A Schur complement for Rydberg atoms with blockade on a graph of six sites and seven bonds

The bonds ⟨ij⟩ are 1–2, 1–3, 2–3, 3–4, 3–5, 4–6, 5–6. Each atom is 0 or 1 (excited, at energy δ), and bonded atoms are never both excited. Each allowed flip has amplitude −g. Enclose the lowest eigenvalue E₀ for
  (a) g = 1; δ = −3
  (b) g = 3 on sites 1, 2 and 2 elsewhere; δ = −1 on sites 1, 2, 6 and −6 elsewhere
  (c) g = 1; δ = −6

Bounds, including intermediate ones, are rounded outwards (lower ones down, upper ones up). Percentages come from the rounded numbers as printed.

(a) No off-diagonal element is positive, so by Perron–Frobenius some ground state is nonnegative and has every symmetry. Up to the site permutations (1 2) and (4 5), the amplitudes (with their weights) are ψ₁ on 000000 (1), ψ₂ on 100000 (2), ψ₃ on 001000 (1), ψ₄ on 000100 (2), ψ₅ on 000001 (1), ψ₆ on 100100 (4), ψ₇ on 100001 (2), ψ₈ on 001001 (1), ψ₉ on 000110 (1), ψ₁₀ on 100110 (2). The weight w counts the configurations that share an amplitude. H is symmetric for the squared norm Σ wψ², and ⟨H⟩ = Σ wψ(Hψ)/Σ wψ². On the amplitudes, H acts as
  (Hψ)₁ = −2ψ₂ − ψ₃ − 2ψ₄ − ψ₅
  (Hψ)₂ = −ψ₁ − 3ψ₂ − 2ψ₆ − ψ₇
  (Hψ)₃ = −ψ₁ − 3ψ₃ − ψ₈
  (Hψ)₄ = −ψ₁ − 3ψ₄ − 2ψ₆ − ψ₉
  (Hψ)₅ = −ψ₁ − 3ψ₅ − 2ψ₇ − ψ₈
  (Hψ)₆ = −ψ₂ − ψ₄ − 6ψ₆ − ψ₁₀
  (Hψ)₇ = −ψ₂ − ψ₅ − 6ψ₇
  (Hψ)₈ = −ψ₃ − ψ₅ − 6ψ₈
  (Hψ)₉ = −2ψ₄ − 6ψ₉ − 2ψ₁₀
  (Hψ)₁₀ = −2ψ₆ − ψ₉ − 9ψ₁₀

Single out ψ₁₀, which has the lowest diagonal entry. Call its index a, and write Hₐₖ for the coefficient of ψₖ in (Hψ)ₐ. The block Q of the other amplitudes has no positive off-diagonal element. So for any positive vector u, it exceeds the diagonal matrix of the ratios dₖ = (Qu)ₖ/uₖ by a sum of squares. Eliminating those amplitudes then proves H ≥ E, if E is below every dₖ and Σₖ HₐₖHₖₐ/(dₖ − E) ≤ Hₐₐ − E. With u = (1, …, 1) the ratios are −6, −7, −5, −7, −7, −8, −8, −8, −8, and E = −10.57 passes:
  2/(−8 + 10.57) + 2/(−8 + 10.57) ≤ 1.5565 ≤ −9 + 10.57 = 1.57.

With u = (2, 2, 1, 3, 1, 4, 1, 1, 7) the ratios are −6, −17/2, −6, −26/3, −8, −29/4, −9, −8, −48/7, and E = −10.26 passes:
  2/(−29/4 + 10.26) + 2/(−48/7 + 10.26) ≤ 1.2522 ≤ −9 + 10.26 = 1.26.

For an upper bound, ψ = (1, 2, 0, 4, 0, 7, 1, 0, 13, 23) has Hψ = (−12, −22, −1, −40, −3, −71, −8, 0, −132, −234) and ⟨H⟩ = (−12 − 88 − 320 − 1988 − 16 − 1716 − 10764)/(1 + 8 + 32 + 196 + 2 + 169 + 1058) = −7452/733 ≤ −10.1664. Second-order perturbation theory, Hₐₐ − Σₖ HₐₖHₖₐ/(Hₖₖ − Hₐₐ), gives −9 − 2/3 − 2/3 ≈ −10.333, provably too low.

Hence −10.26 ≤ E₀ ≤ −10.1664, a gap of 8.0% of the trial energy's depth below the best unsymmetrized configuration (at −9). Numerically (uncertified) E₀ ≈ −10.1693, so the lower bound has 97% of the slack.

(b) Now
  (Hψ)₁ = −6ψ₂ − 2ψ₃ − 4ψ₄ − 2ψ₅
  (Hψ)₂ = −3ψ₁ − ψ₂ − 4ψ₆ − 2ψ₇
  (Hψ)₃ = −2ψ₁ − 6ψ₃ − 2ψ₈
  (Hψ)₄ = −2ψ₁ − 6ψ₄ − 6ψ₆ − 2ψ₉
  (Hψ)₅ = −2ψ₁ − ψ₅ − 6ψ₇ − 2ψ₈
  (Hψ)₆ = −2ψ₂ − 3ψ₄ − 7ψ₆ − 2ψ₁₀
  (Hψ)₇ = −2ψ₂ − 3ψ₅ − 2ψ₇
  (Hψ)₈ = −2ψ₃ − 2ψ₅ − 7ψ₈
  (Hψ)₉ = −4ψ₄ − 12ψ₉ − 6ψ₁₀
  (Hψ)₁₀ = −4ψ₆ − 3ψ₉ − 13ψ₁₀

Single out ψ₁₀. With u = (1, …, 1) the ratios are −14, −10, −10, −16, −11, −12, −7, −11, −16, and E = −19.49 passes:
  8/(−12 + 19.49) + 18/(−16 + 19.49) ≤ 6.2257 ≤ −13 + 19.49 = 6.49.

With u = (2, 2, 1, 4, 1, 3, 1, 1, 12) the ratios are −16, −11, −12, −35/2, −13, −37/3, −9, −11, −40/3, and E = −18.14 passes:
  8/(−37/3 + 18.14) + 18/(−40/3 + 18.14) ≤ 5.1226 ≤ −13 + 18.14 = 5.14.

For an upper bound, ψ = (1, 1, 0, 4, 0, 3, 0, 0, 13, 10) has Hψ = (−22, −16, −2, −70, −2, −55, −2, 0, −232, −181) and ⟨H⟩ = (−22 − 32 − 560 − 660 − 3016 − 3620)/(1 + 2 + 32 + 36 + 169 + 200) = −791/44 ≤ −17.9772. Second-order perturbation theory gives −13 − 4/3 − 18 ≈ −32.333, provably too low.

Hence −18.14 ≤ E₀ ≤ −17.9772, a gap of 3.3% of the trial energy's depth below the best unsymmetrized configuration (at −13). Numerically E₀ ≈ −17.9867, so the lower bound has 94% of the slack.

(c) Now
  (Hψ)₁ = −2ψ₂ − ψ₃ − 2ψ₄ − ψ₅
  (Hψ)₂ = −ψ₁ − 6ψ₂ − 2ψ₆ − ψ₇
  (Hψ)₃ = −ψ₁ − 6ψ₃ − ψ₈
  (Hψ)₄ = −ψ₁ − 6ψ₄ − 2ψ₆ − ψ₉
  (Hψ)₅ = −ψ₁ − 6ψ₅ − 2ψ₇ − ψ₈
  (Hψ)₆ = −ψ₂ − ψ₄ − 12ψ₆ − ψ₁₀
  (Hψ)₇ = −ψ₂ − ψ₅ − 12ψ₇
  (Hψ)₈ = −ψ₃ − ψ₅ − 12ψ₈
  (Hψ)₉ = −2ψ₄ − 12ψ₉ − 2ψ₁₀
  (Hψ)₁₀ = −2ψ₆ − ψ₉ − 18ψ₁₀

Single out ψ₁₀. With u = (1, …, 1) the ratios are −6, −10, −8, −10, −10, −14, −14, −14, −14, and E = −18.83 passes:
  2/(−14 + 18.83) + 2/(−14 + 18.83) ≤ 0.8282 ≤ −18 + 18.83 = 0.83.

With u = (1, 1, 1, 1, 1, 2, 1, 1, 4) the ratios are −6, −12, −8, −15, −10, −13, −14, −14, −25/2, and E = −18.68 passes:
  2/(−13 + 18.68) + 2/(−25/2 + 18.68) ≤ 0.6758 ≤ −18 + 18.68 = 0.68.

For an upper bound, ψ = (0, 1, 0, 1, 0, 4, 0, 0, 8, 25) has Hψ = (−4, −14, 0, −22, 0, −75, −1, 0, −148, −466) and ⟨H⟩ = (−28 − 44 − 1200 − 1184 − 23300)/(2 + 2 + 64 + 64 + 1250) ≤ −18.6367. Second-order perturbation theory gives −18 − 1/3 − 1/3 ≈ −18.667, within the bounds.

Hence −18.68 ≤ E₀ ≤ −18.6367, a gap of 6.8% of the trial energy's depth below the best unsymmetrized configuration (at −18). Numerically E₀ ≈ −18.6413, so the lower bound has 89% of the slack.